A moment hierarchy for Fe₂₆ as a deltoidal icositetrahedron

All 26 sites are Fe³⁺ (s = 5/2). H = Σ J Sᵢ·Sⱼ over 48 bonds (model values, cm⁻¹):
J = 50 on the path 1–2–…–6, the path 8–9–…–14, 1–18, 1–25, 3–8, 5–16, 6–11, 9–21, 13–23, 14–19, 16–19, 18–19, 21–24, 23–24, 24–25
J = 30 on the path 14–15–…–18, 2–17, 2–20, 4–7, 4–17, 6–7, 6–15, 7–8, 7–10, 8–20, 10–22, 12–15, 12–22, 14–26, 18–26, 20–21, 20–25, 21–22, 22–23, 23–26, 25–26
It has 1.7×10²⁰ states and 48 site symmetries. Enclose its ground-state energy E₀.

Bounds are rounded outwards (lower ones down, upper ones up). Gaps and percentages come from the printed bounds.

Luttinger–Tisza. As a matrix, J + diag(μ) ⪰ 0 for μ = 150 on {1,3,5,9,11,13,19,24}, 160 on {2,4,6,8,10,12,14,16,18,21,23,25} and 120 on {7,15,17,20,22,26}. Then H + ½Σ μSᵢ² is a sum of squares, and E₀ ≥ −½Σ μ s(s+1) = −½(8×150×8.75 + 12×160×8.75 + 6×120×8.75) ≥ −16800. With s² instead, unentangled states have ⟨H⟩ ≥ −12000.

Or split H into solvable pieces and their symmetry images, and add up the minima. S(A) sums the spins on the sites A:
  30 S₂·S(1,3,17,20) ≥ −30×(5/2)×(10 + 1) = −825 [12 images]
  20 S₁·S(2,18,25) ≥ −20×(5/2)×(15/2 + 1) = −425 [8 images]
Pairs in several pieces get their full J: 30 + 20 = 50 on 1–2 (and pairs equivalent by symmetry). So E₀ ≥ −12×825 − 8×425 = −13300. Luttinger–Tisza's optimum would make 30 S₂·S(1,3,17,20) ≈ −1050, below its minimum.

Matrix-product states of spin 5 keeping 10, 30, 100 and 300 multiplets (180 s) certify E₀ ≤ −12670, −12842, −12913 and −12930.1. From below, minimize ⟨H⟩ over moments that obey ⟨O†O⟩ ≥ 0 for O in a growing span of operators, and two commutator conditions that any ground state meets. Quadratics are Sᵢ·Sⱼ, Sᵢ×Sⱼ and the symmetric traceless tensors SᵢᵃSⱼᵇ (also with i = j). Gaps are relative to the best trial energy, −12930.1:
  the identity and the 26 spins, which is Luttinger–Tisza with the best μ (17 moments, <0.1 s): E₀ ≥ −16800, gap 30%
  + quadratics on the 48 bonds (156 moments, 0.2 s): E₀ ≥ −13045, gap 0.89%
  + quadratics on 132 pairs within distance 2 (640 moments, 0.7 s): E₀ ≥ −12973, gap 0.33%
  + quadratics on all 325 pairs (1333 moments, 10 s): E₀ ≥ −12949, gap 0.15%
  + ⟨[H, Sᵢ·Sⱼ×Sₖ]⟩ = 0 (1333 moments, 8 s): no gain at this precision
  + ⟨[O†, [H, O]]⟩ ≥ 0 (1333 moments, 18 s): E₀ ≥ −12947, gap 0.13%
  + Sᵢ(Sⱼ·Sₖ) and Sᵢ·Sⱼ×Sₖ on connected sites (4429 moments, 63 s): E₀ ≥ −12935.3, gap 0.040%
So −497.52 ≤ E₀/26 ≤ −497.31. Entanglement gains at least −12000 + 12930.1 = 930.1 cm⁻¹, and the enclosure's width, 5.2, is 0.56% of that.

The quadratics gain 3851 in reaching −12949. That bound falls to −13235 (7% of the gain lost) without Sᵢ·Sⱼ, falls to −15487 (66% of the gain lost) without Sᵢ×Sⱼ and barely changes without the tensors.

Uncertified mean ⟨Sᵢ·Sⱼ⟩ in the last relaxation (trial state in brackets), for 216 of the 325 pairs:
  distance 1: −6.83 (−6.83) on 24 pairs like 1–2, −6.58 (−6.58) on 24 pairs like 2–17
  distance 2: 5.86 (5.86) on 12 pairs like 1–3, 6.04 (6.04) on 24 pairs like 1–17, 5.97 (5.97) on 24 pairs like 2–4, 5.75 (5.75) on 12 pairs like 2–16, 5.96 (5.97) on 12 pairs like 7–15
  distance 3: −5.74 (−5.75) on 48 pairs like 1–4
  distance 4: 5.62 (5.63) on 12 pairs like 1–5
  distance 5: −5.57 (−5.59) on 24 pairs like 1–6
The pieces' gap of 2.9% arises as the trial state's unrounded correlations give 30 S₂·S(1,3,17,20) ≈ −804 against −825 and 20 S₁·S(2,18,25) ≈ −410 against −425.

With ⟨H⟩ at most the trial energy, quadratics and commutators certify that in any ground state ⟨Sᵢ·Sⱼ⟩, averaged over the 24 pairs like 2–17, is in [−6.61, −6.54], below the unentangled limit −6.25. Likewise 28.9 ≤ S(S+1) ≤ 33.2, so the total spin is 5. As no loop is frustrated, Lieb–Mattis agrees.